At which order in the interaction does each density-matrix bound fail? Singlet BeO, (8e, 8o)

The bond length is set to 1.34 Å. H is the Coulomb Hamiltonian of 8 electrons in the 8 active orbitals of a ¹A₁ CASSCF/cc-pVDZ solution, with 2 inner orbitals (2 a₁) kept full. The orbitals listed are the canonical Hartree–Fock orbitals of this H. This finite model is defined by its integrals in double precision, and its lower bounds say nothing about the continuum.

Orbitals (C2v labels; main atomic weights; outer means beyond the valence shells):
1 (a₁): O 2sσ
2 (a₁): O 2pσ
3 (b₁), 4 (b₂): π; O 2p 86%, Be 2p 13%
5 (b₁), 6 (b₂): π*; Be 2p 67%, O 2p 11%, non-valence 22%
7 (a₁): partly outer σ
8 (a₁): partly outer O sσ

The determinant Φ with occupations |22220000⟩ lies at −89.4055 hartree. E is H's lowest singlet eigenvalue, in millihartree (mEh) from there, and −E will be called the correlation energy. Now let F be Φ's Fock operator and H(λ) = F + λ(H − F), with integrals again in double precision. E(λ) is its lowest singlet eigenvalue minus ⟨Φ|H(λ)|Φ⟩. How do the lower bounds on E(λ)/λ² depend on λ?

Energy bounds are rounded outwards (lower ones down, upper ones up). The gaps and percentages that follow come from the printed numbers.

⟨H⟩ is linear in the one- and two-electron density matrices (the moments), so its minimum under conditions that every state obeys is a lower bound, here certified in interval arithmetic. The minimizing moments are called the optimum. With annihilators a, occupations n = a†a and their total N, ⟨B†B⟩ ≥ 0 for any linear combination B of monomials aa (D), a†a† (Q) or a†a (G). For aaa (T1) or a†aa (T2), the three-electron terms cancel in ⟨B†B + BB†⟩ ≥ 0. The moments are spin-invariant, and obey the sum rules ⟨X(N − 8)⟩ = ⟨XS_z⟩ = 0 for X = 1 or a†a.

The orbital energies are −1168, −468, −398, −398, 585, 585, 755, 1188 mEh. As λ → 0, E/λ² tends to the MP2 energy. In it, moving electrons i,j → a,b gives −c(x² + y² − xy)/Δ, with the repulsion integrals x = (i,a|j,b) and y = (i,b|j,a), the rise Δ in orbital energies, and c = 1, 2 or 4 orderings of the indices. The largest terms are:
3,4 → 5,6: (3,5|4,6) = −139 and (3,6|4,5) = −16, so −4×(139² + 16² − 139×16)/1966 = −35.3
2,3 → 5,7: (2,5|3,7) = −19 and (2,7|3,5) = −124, so −4×(19² + 124² − 19×124)/2206 = −24.3
2,4 → 6,7: (2,6|4,7) = 19 and (2,7|4,6) = 124, so −4×(19² + 124² − 19×124)/2206 = −24.3
3,3 → 5,5: (3,5|3,5) = 170, so −170²/1966 = −14.7
4,4 → 6,6: (4,6|4,6) = 170, so −170²/1966 = −14.7
1,3 → 5,8: (1,5|3,8) = −30 and (1,8|3,5) = −100, so −4×(30² + 100² − 30×100)/3339 = −9.5
1,4 → 6,8: (1,6|4,8) = 30 and (1,8|4,6) = 100, so −4×(30² + 100² − 30×100)/3339 = −9.5
From unrounded integrals, all terms add up to −175.92 (uncertified).

Bounds on E/λ², from above by the numerically exact full-CI state Ψ, with each gap as a share of that correlation energy. Pauli caps each spin orbital at one electron, and – was not solved.
λ | weight of Φ | upper | D+Pauli | DQ | DG | DQG | DQG+T1 | DQG+T1+T2
1/32 | 0.99993 | −175.085 | −55584 (31647%) | −1021 (483%) | −186.63 (6.6%) | −179.59 (2.6%) | −176.866 (1.0%) | –
1/16 | 0.99971 | −174.282 | −28478 (16240%) | −1027 (489%) | −185.94 (6.7%) | −178.85 (2.6%) | −176.089 (1.0%) | –
1/8 | 0.9989 | −172.7586 | −14914 (8533%) | −1041 (503%) | −184.68 (6.9%) | −177.50 (2.7%) | −174.645 (1.1%) | −172.7628 (0.0024%)
1/4 | 0.9956 | −170.0352 | −8113 (4671%) | −1070 (529%) | −182.65 (7.4%) | −175.26 (3.1%) | −172.19 (1.3%) | −170.0605 (0.015%)
1/2 | 0.9833 | −165.8403 | −4705 (2737%) | −1127 (580%) | −180.37 (8.8%) | −172.48 (4.0%) | −168.83 (1.8%) | −165.9851 (0.087%)
1 | 0.934 | −162.616 | −2981 (1733%) | −1240 (663%) | −183.1 (13%) | −173.78 (6.9%) | −168.33 (3.5%) | −163.426 (0.50%)
2 | 0.384 | −205.79 | −2113 (927%) | −1814 (781%) | −245.3 (19%) | −224.96 (9.3%) | −217.56 (5.7%) | −210.53 (2.3%)
−1/2 | 0.9771 | −193.560 | −6262 (3135%) | −922 (376%) | −206.24 (6.6%) | −199.87 (3.3%) | −197.44 (2.0%) | −193.852 (0.15%)
−1 | 0.876 | −223.15 | −3670 (1545%) | −878 (293%) | −247.5 (11%) | −241.17 (8.1%) | −238.60 (6.9%) | −226.23 (1.4%)
seconds at λ = 1 | – | – | 0.1 | 0.1 | 0.3 | 0.4 | 0.7 | 3.7

If a gap in E goes as λᵖ, then doubling λ multiplies the gap in E/λ² by 2ᵖ⁻².
conditions | λ | p
D+Pauli | 1/32 to 1/16 | 2 + log₂(28303.718/55408.915) = 1.0
DQ | 1/32 to 1/16 | 2 + log₂(852.718/845.915) = 2.0
DG | 1/32 to 1/16 | 2 + log₂(11.658/11.545) = 2.0
DQG | 1/32 to 1/16 | 2 + log₂(4.568/4.505) = 2.0
DQG+T1 | 1/32 to 1/16 | 2 + log₂(1.807/1.781) = 2.0
DQG+T1+T2 | 1/8 to 1/4 | 2 + log₂(0.0253/0.0042) = 4.6
To judge by these couplings: D+Pauli fails already at first order; DQ, DG, DQG and DQG+T1 get the second-order (MP2) term wrong; DQG+T1+T2 has an error that falls much faster than λ².

An eigenvalue is the least value of a condition's mean square over B with coefficients of norm 1. These are uncertified, like the moments below (– if above −10⁻⁵).
λ | 1/8 | 1/4 | 1/2 | 1 | 2 | −1/2 | −1
G at the DQ optimum | −0.065 | −0.24 | −0.73 | −1.9 | −3.0 | −0.54 | −1.3
T1 at the DQG optimum | −0.00005 | −0.00021 | −0.00099 | −0.0057 | −0.037 | −0.00039 | −0.0018
T2 at the DQG optimum | −0.00006 | −0.00026 | −0.0012 | −0.0075 | −0.058 | −0.00072 | −0.0084

At λ = 1/4, the DQ optimum violates G, for example on orbitals 3, 4 [π] and 5, 6 [π*]. Take B₁ = a†₅↓a₃↓, B₂ = a†₆↑a₄↑ and B₃ = a†₃↑a₅↑.
rounded mean of | Ψ | DQ
B₁†B₁ = n₃↓(1−n₅↓) = n₃↓ − n₃↓n₅↓ | 0.998 | 0.993
B₂†B₂ = n₄↑(1−n₆↑) = n₄↑ − n₄↑n₆↑ | 0.998 | 0.993
B₃†B₃ = (1−n₃↑)n₅↑ = n₅↑ − n₃↑n₅↑ | 0.001 | 0.007
B₁†B₂ = a†₃↓a₅↓a†₆↑a₄↑ = −a†₃↓a†₆↑a₅↓a₄↑ | −0.001 | 0.000
B₁†B₃ = a†₃↓a₅↓a†₃↑a₅↑ = a†₃↑a†₃↓a₅↓a₅↑ | −0.022 | −0.084
B₂†B₃ = a†₄↑a₆↑a†₃↑a₅↑ = a†₃↑a†₄↑a₆↑a₅↑ | 0.014 | 0.086
For B = B₁ − B₂ + 9B₃, the last column gives ⟨B†B⟩ = 0.993 + 0.993 + 81×0.007 − 2×0.000 − 18×0.084 − 18×0.086 = −0.507, against 1.431 in Ψ.

At λ = 1/4, the DQG optimum violates T1, for example on orbitals 1 [O 2sσ], 2 [O 2pσ], 7 [partly outer σ] and 8 [partly outer O sσ]. Take B₁ = a₂↑a₁↓a₁↑, B₂ = a₈↑a₇↓a₂↑ and B₃ = a₇↓a₇↑a₂↑ (braces are anticommutators).
rounded mean of | Ψ | DQG
{B₁†, B₁} = n₁↑n₁↓n₂↑ + (1−n₁↑)(1−n₁↓)(1−n₂↑) = 1 − n₁↑ − n₁↓ − n₂↑ + n₁↑n₁↓ + n₁↑n₂↑ + n₁↓n₂↑ | 0.99827 | 0.99841
{B₂†, B₂} = n₂↑n₇↓n₈↑ + (1−n₂↑)(1−n₇↓)(1−n₈↑) | 0.00073 | 0.00075
{B₃†, B₃} = n₂↑n₇↑n₇↓ + (1−n₂↑)(1−n₇↑)(1−n₇↓) | 0.00019 | 0.00013
{B₁†, B₂} = [n₂↑ + (1−n₂↑)]a†₁↑a†₁↓a₈↑a₇↓ = a†₁↑a†₁↓a₈↑a₇↓ | −0.00216 | −0.00064
{B₁†, B₃} = [n₂↑ + (1−n₂↑)]a†₁↑a†₁↓a₇↓a₇↑ = a†₁↑a†₁↓a₇↓a₇↑ | −0.00492 | −0.00779
{B₂†, B₃} = −[n₂↑n₇↓ − (1−n₂↑)(1−n₇↓)]a†₈↑a₇↑ = (1 − n₂↑ − n₇↓)a†₈↑a₇↑ | 0.00028 | 0.00032
For B = B₁ − 31B₂ + 79B₃, the last column gives ⟨B†B + BB†⟩ = 0.99841 + 961×0.00075 + 6241×0.00013 + 62×0.00064 − 158×0.00779 − 4898×0.00032 = −0.22801, against 0.87071 in Ψ.

At λ = 1/4, the DQG optimum violates T2, for example on orbitals 1 [O 2sσ], 2 [O 2pσ], 7 [partly outer σ] and 8 [partly outer O sσ]. Take B₁ = a†₈↓a₂↑a₁↑, B₂ = a†₁↓a₈↑a₂↑ and B₃ = a†₁↓a₇↑a₁↑.
rounded mean of | Ψ | DQG
{B₁†, B₁} = n₁↑n₂↑(1−n₈↓) + (1−n₁↑)(1−n₂↑)n₈↓ = n₈↓ + n₁↑n₂↑ − n₁↑n₈↓ − n₂↑n₈↓ | 0.998280 | 0.998351
{B₂†, B₂} = (1−n₁↓)n₂↑n₈↑ + n₁↓(1−n₂↑)(1−n₈↑) | 0.000891 | 0.000811
{B₃†, B₃} = n₁↑(1−n₁↓)n₇↑ + (1−n₁↑)n₁↓(1−n₇↑) | 0.000289 | 0.000252
{B₁†, B₂} = [n₂↑ + (1−n₂↑)]a†₁↑a†₁↓a₈↓a₈↑ = a†₁↑a†₁↓a₈↓a₈↑ | −0.004381 | −0.001007
{B₁†, B₃} = [n₁↑ + (1−n₁↑)]a†₁↓a†₂↑a₈↓a₇↑ = a†₁↓a†₂↑a₈↓a₇↑ | 0.006080 | 0.006999
{B₂†, B₃} = [(1−n₁↓) + n₁↓]a†₂↑a†₈↑a₇↑a₁↑ = a†₂↑a†₈↑a₇↑a₁↑ | −0.000436 | −0.000450
For B = B₁ − 51B₂ − 96B₃, the last column gives ⟨B†B + BB†⟩ = 0.998351 + 2601×0.000811 + 9216×0.000252 + 102×0.001007 − 192×0.006999 − 9792×0.000450 = −0.217300, against 0.989385 in Ψ.

At λ = 2, the DQ optimum violates G, for example on orbitals 3 [π] and 5 [π*]. Take B₁ = a†₅↑a₃↓ and B₂ = a†₃↑a₅↓.
rounded mean of | Ψ | DQ
B₁†B₁ = n₃↓(1−n₅↑) = n₃↓ − n₃↓n₅↑ | 0.703 | −0.258
B₂†B₂ = (1−n₃↑)n₅↓ = n₅↓ − n₃↑n₅↓ | 0.214 | −0.258
B₁†B₂ = a†₃↓a₅↑a†₃↑a₅↓ = −a†₃↑a†₃↓a₅↓a₅↑ | 0.298 | 1.045
The last column's −0.258 for B₁ is already impossible, and the cross term makes it worse. For B = B₁ − B₂, ⟨B†B⟩ = −0.258 − 0.258 − 2×1.045 = −2.606, against 0.321 in Ψ.

At λ = −1, the DG optimum violates Q, for example on orbitals 3, 4 [π] and 5, 6 [π*]. Take B₁ = a†₅↑a†₅↓, B₂ = a†₆↑a†₆↓, B₃ = a†₄↑a†₄↓ and B₄ = a†₃↑a†₃↓.
rounded mean of | Ψ | DG
B₁†B₁ = (1−n₅↑)(1−n₅↓) = 1 − n₅↑ − n₅↓ + n₅↑n₅↓ | 0.9277 | 0.9175
B₂†B₂ = (1−n₆↑)(1−n₆↓) = 1 − n₆↑ − n₆↓ + n₆↑n₆↓ | 0.9277 | 0.9175
B₃†B₃ = (1−n₄↑)(1−n₄↓) = 1 − n₄↑ − n₄↓ + n₄↑n₄↓ | 0.0116 | 0.0141
B₄†B₄ = (1−n₃↑)(1−n₃↓) = 1 − n₃↑ − n₃↓ + n₃↑n₃↓ | 0.0116 | 0.0141
B₁†B₂ = a₅↓a₅↑a†₆↑a†₆↓ = a†₆↑a†₆↓a₅↓a₅↑ | 0.0013 | 0.0052
B₁†B₃ = a₅↓a₅↑a†₄↑a†₄↓ = a†₄↑a†₄↓a₅↓a₅↑ | 0.0053 | 0.0110
B₁†B₄ = a₅↓a₅↑a†₃↑a†₃↓ = a†₃↑a†₃↓a₅↓a₅↑ | 0.0992 | 0.1178
B₂†B₃ = a₆↓a₆↑a†₄↑a†₄↓ = a†₄↑a†₄↓a₆↓a₆↑ | 0.0992 | 0.1178
B₂†B₄ = a₆↓a₆↑a†₃↑a†₃↓ = a†₃↑a†₃↓a₆↓a₆↑ | 0.0053 | 0.0110
B₃†B₄ = a₄↓a₄↑a†₃↑a†₃↓ = a†₃↑a†₃↓a₄↓a₄↑ | 0.0012 | −0.0006
For B = B₁ + B₂ − 6B₃ − 6B₄, the last column gives ⟨B†B⟩ = 0.9175 + 0.9175 + 36×0.0141 + 36×0.0141 + 2×0.0052 − 12×0.0110 − 12×0.1178 − 12×0.1178 − 12×0.0110 − 72×0.0006 = −0.2738, against 0.2716 in Ψ.

The DQ gap is 53 times the DG gap with repulsion (λ = 1), and 27 times it with attraction (λ = −1).